Saturation field of competing exchange on the J₁–J₂ kagome lattice, J = (−1, 0.5)

Spins 1/2 sit on the infinite J₁–J₂ kagome lattice. Its 2D cell has three sites (A1 to A3), and A2(1,−1) is A2 shifted by (1,−1) cells. Each cell's twelve bonds form two symmetry classes:
class 1, J₁ = −1: A1–A2, A1–A2(1,−1), A1–A3, A1–A3(0,−1), A2–A3, A2–A3(−1,0) (first neighbours, making a connected net)
class 2, J₂ = 0.5: A1–A2(1,0), A1–A2(0,−1), A1–A3(−1,0), A1–A3(1,−1), A2–A3(0,−1), A2–A3(−1,1) (second neighbours, making separate nets)
H = Σ J Sᵢ·Sⱼ − h Σ Sᶻᵢ counts each bond once, with ħ = 1. Bound h*, the least h at which the fully polarized state is a ground state.

Bounds are rounded outwards (lower ones down, upper ones up), and a tiny safety margin can shift even round values. Gaps and percentages come from the printed bounds.

Let p₁, p₂ average the singlet projector Π = 1/4 − S·S by class, and n average ν = 1/2 − Sᶻ. A cell's energy exceeds the polarized state's by 6p₁ − 3p₂ + 3hn. Since 0 ≤ Πᵢⱼ ≤ νᵢ + νⱼ, and the antiferromagnetic couplings sum to 2 at A1, h* ≤ 2.

Give a magnon, or one flipped spin, the amplitudes u = 0, 1, 1 on A1, A2, A3, changing sign with each step along the second axis. A bond's Π is then (Δu)²/2, and by class Σ(Δu)² is 4 × 1² = 4 and 4 × 1² + 2 × 2² = 12. So h* ≥ (−4 + 0.5 × 12)/(2 × 2) = 1/2 = 0.5.

Each of these optimized states lies below the polarized one for h under its entry, by interval arithmetic.
state | h* ≥
twelve unentangled spins, repeated by (2,0) (0,2), with n = 0.04 | 0.466
one 12-site cluster, repeated by (2,0) (0,2), with n = 0.08 | 0.467
one 12-site cluster joined by three 4-site gates, repeated by (2,0) (0,2), with n = 0.11 | 0.470
A search for compact bound states of two, three or four magnons found none that beats one magnon.

Spread the coefficients of 6p₁ − 3p₂ + 3hn over a cluster to make an operator W, perhaps with added terms whose weights cancel over equivalent places. If W ≥ 0, then summing its symmetry copies shows that no state lies below the polarized one, so h* ≤ h. Here are six of 50 clusters tried with tuned weights, each the best trade-off of bound and simplicity in its size range, except V, picked as a weaker contrast:
I, a triangle with two of its 13 neighbours: A1, A3, A2(1,0), A1(1,0), A2(1,−1)
II, a class-1 bond with five of its eleven neighbours: A1, A2, A3, A3(−1,0), A3(0,−1), A1(−1,0), A2(0,−1)
III, a class-1 bond with seven of its eleven neighbours: A1, A2, A3, A3(−1,0), A3(0,−1), A1(−1,0), A2(0,−1), A1(0,1), A2(1,0)
IV, a triangle with nine of its 13 neighbours: A1, A3, A2(1,0), A3(1,−1), A1(1,0), A2(1,−1), A2, A1(0,1), A3(1,0), A3(0,−1), A2(0,1), A1(−1,1)
V, a class-2 triangle with nine of its 15 neighbours: A1, A2(1,0), A3(1,−1), A3, A1(1,0), A2(1,−1), A2, A1(0,1), A3(1,0), A3(0,−1), A1(1,−1), A2(2,−1)
VI, a triangle with eleven of its 13 neighbours: A1, A3, A2(1,0), A3(1,−1), A1(1,0), A2(1,−1), A2, A1(0,1), A3(1,0), A3(0,−1), A2(0,1), A1(−1,1), A3(−1,0), A3(0,1)
The table has the best h at which a search by Newton's method certified each, to 0.001, with the number of free weights in brackets.
cluster | sites | equal weights | tuned weights | added pair terms | added three-site terms | gap relative to 0.500 | seconds
I | 5 | 1.251 | 0.663 (5) | 0.641 (11) | 0.607 (24) | 21% | 0.5
II | 7 | 0.891 | 0.604 (9) | 0.604 (23) | 0.603 (56) | 21% | 1
III | 9 | 0.939 | 0.591 (13) | 0.585 (37) | 0.568 (107) | 14% | 10
IV | 12 | 1.104 | 0.570 (20) | 0.556 (74) | not run | 11% | 29
V | 12 | 0.667 | 0.574 (3) | 0.573 (7) | not run | 15% | 9
VI | 14 | 0.918 | 0.556 (24) | not run | not run | 11% | 28

At h = 0.58, number the sites of V from 1 to 12 and share out these weights evenly:
Π, class 1, total 6: 4.7 over 1–4, 1–6, 2–4, 2–5, 3–5, 3–6; 1.3 over 1–7, 1–10, 2–8, 2–9, 3–11, 3–12, 4–7, 4–8, 5–9, 5–12, 6–10, 6–11
Π, class 2, total −3: −2.66 over 1–2, 1–3, 2–3, 4–5, 4–6, 5–6; −0.34 over 7–8, 7–10, 8–9, 9–12, 10–11, 11–12
ν, total 1.74: 1.68 over 1, 2, 3, 4, 5, 6; 0.06 over 7, 8, 9, 10, 11, 12
With 1 to 6 flipped spins, W's lowest levels are 0.0050, 0.0050, 0.0051, 0.0057, 0.021, 0.088, and no other sector of flipped spins goes below the least of them. Interval Cholesky factorization proves W ≥ 0.0049 outside the polarized state, where it vanishes, so h* ≤ 0.58. The table's 0.574 comes from a separate certificate at that h, with the weights tuned to seven decimals.

The best upper bound is the table's entry for IV with added pair terms, whose certificate isn't printed. So 0.500 ≤ h* ≤ 0.556. Cluster IV closes 96% of the distance from 2 to 0.500. No state tried beats the single magnon's 0.500, but the bounds leave room for one.